Lower bounds from smaller clusters, for charges (−1, −1, −2, +4) of masses (5, 5, 5, 1) in a plane

Four point charges move in a continuous plane, with H = Σ pᵢ²/2mᵢ + Σᵢ<ⱼ qᵢqⱼ/rᵢⱼ and ħ = 1. Particles 1 to 4 have charges −1, −1, −2, +4 and masses 5, 5, 5, 1. E is the bottom of the spectrum, at zero total momentum, with identical particles symmetric in space. Labels such as 14 name groups of particles. Bound E by splitting H.

Bounds are rounded outwards (lower ones down, upper ones up). Gaps, and percentages of them, come from the printed numbers.

If H is split into pieces, E is at least the sum of their ground energies. An attraction −g/r with kinetic energy νk²/2, where the momentum k is conjugate to the separation, has the ground energy −2g²/ν. An isolated pair has ν = 1/mᵢ + 1/mⱼ:
attracting pairs | g | ν | energy alone
14, 24 | 4 | 1.2 | −80/3
34 | 8 | 1.2 | −320/3

Drop the repulsions (12, 13, 23) and divide each particle's kinetic energy equally among its attractions. Rounded down, the pairs get ν₁₄ = ν₂₄ = ν₃₄ = 8/15, so E ≥ −2[2 × 16/(8/15) + 64/(8/15)] = −360.00. Better, particle 4 gives 0.2 to 14, 0.2 to 24 and 0.6 to 34. Then ν₁₄ = ν₂₄ = 0.4; ν₃₄ = 0.8, and E ≥ −2[2 × 16/0.4 + 64/0.8] = −320.00.

At zero total momentum p₁ can be eliminated, and any combination Σcₙpₙ with cⱼ − cᵢ = 1 (and c₁ = 0) is conjugate to the separation of i and j. A semidefinite program picks
k₁₄ = 0.55p₂ + 0.626p₃ + p₄, ν₁₄ = 0.659
k₂₄ = −0.55p₂ + 0.076p₃ + 0.45p₄, ν₂₄ = 0.659
k₃₄ = −0.368p₃ + 0.632p₄, ν₃₄ = 1.014
To three decimals, Σνk² is 0.399p₂² + 0.399p₃² + 1.197p₄² + 0.399p₂·p₃ + 0.399p₂·p₄ + 0.398p₃·p₄, and twice the kinetic energy is 0.4p₂² + 0.4p₃² + 1.2p₄² + 0.4p₂·p₃ + 0.4p₂·p₄ + 0.4p₃·p₄. Unrounded, the latter minus the former is positive semidefinite. So E ≥ −2[2 × 16/0.659 + 64/1.014] ≥ −223.35.

A triple can also keep part of a repulsion. Each takes a positive part of the kinetic form, which fixes its three ν (rounded here, with their shares of the isolated values; the rest of each is spent in triples that lack that pair). Its energy is at least inf (hφ)/φ for its Hamiltonian h and any φ > 0 (Barta). Here log φ is a polynomial of 255 terms in compactified distances, and Bernstein expansions verify the infimum. With optimized shares:
124: potential −1.08/r₁₄ − 1.08/r₂₄ + 1/r₁₂, with ν₁₄ = 0.2461 (21%), ν₂₄ = 0.2461 (21%), ν₁₂ = 0.0687 (17%). Its pair 14 alone would have −9.479, and the triple is above −11.847.
134 (and likewise 234): potential −2.92/r₁₄ − 4/r₃₄ + 2/r₁₃, with ν₁₄ = 0.7048 (59%), ν₃₄ = 0.5914 (49%), ν₁₃ = 0.1775 (44%). Its pair 34 alone would have −54.11, and the triple is above −63.284.
So E ≥ −11.847 − 2 × 63.284 ≥ −138.42.

From above, 200 correlated Gaussians give E ≤ −132.04, in ball arithmetic. Relative to that energy:
pieces | E ≥ | gap | seconds
pairs, equal shares | −360.00 | 173% | –
pairs, tuned shares | −320.00 | 142% | –
pairs, mixed momenta | −223.35 | 69% | 0.02
triples | −138.42 | 4.8% | 66
Thus −138.42 ≤ E ≤ −132.04, from the row for triples. Triples close 93% of the gap that pairs leave.

The rest is uncertified. The triples' own trial energies add up to −137.32, so up to about 17% of their gap comes from bounding them, and the rest from the splitting. With the repulsions dropped, the best triples would give about −213. In the Gaussian state the repulsion is 7.86 (12) and 43.2 (13, 23), or 56% of the pairs' gap of 91.31. Each triple's mean in that state exceeds its bound. The last column is the loss, relative to |E|, of the best splitting without that triple and its copies.
triple | mean | excess, over all copies | loss without it
124 | −9.871 | 1.976 | 6.2%
134 (×2) | −61.088 | 4.392 | 49%

The relaxations' optimal ⟨1/r⟩, beside the Gaussian state's:
pairs | coupling | pairs' optimum | triples' optimum | Gaussians
12 | +1 | dropped | 6.6 | 7.86
13, 23 | +2 | dropped | 10 | 10.8
14, 24 | −4 | 24.3 | 14 | 12.6
34 | −8 | 31.6 | 27 | 26.7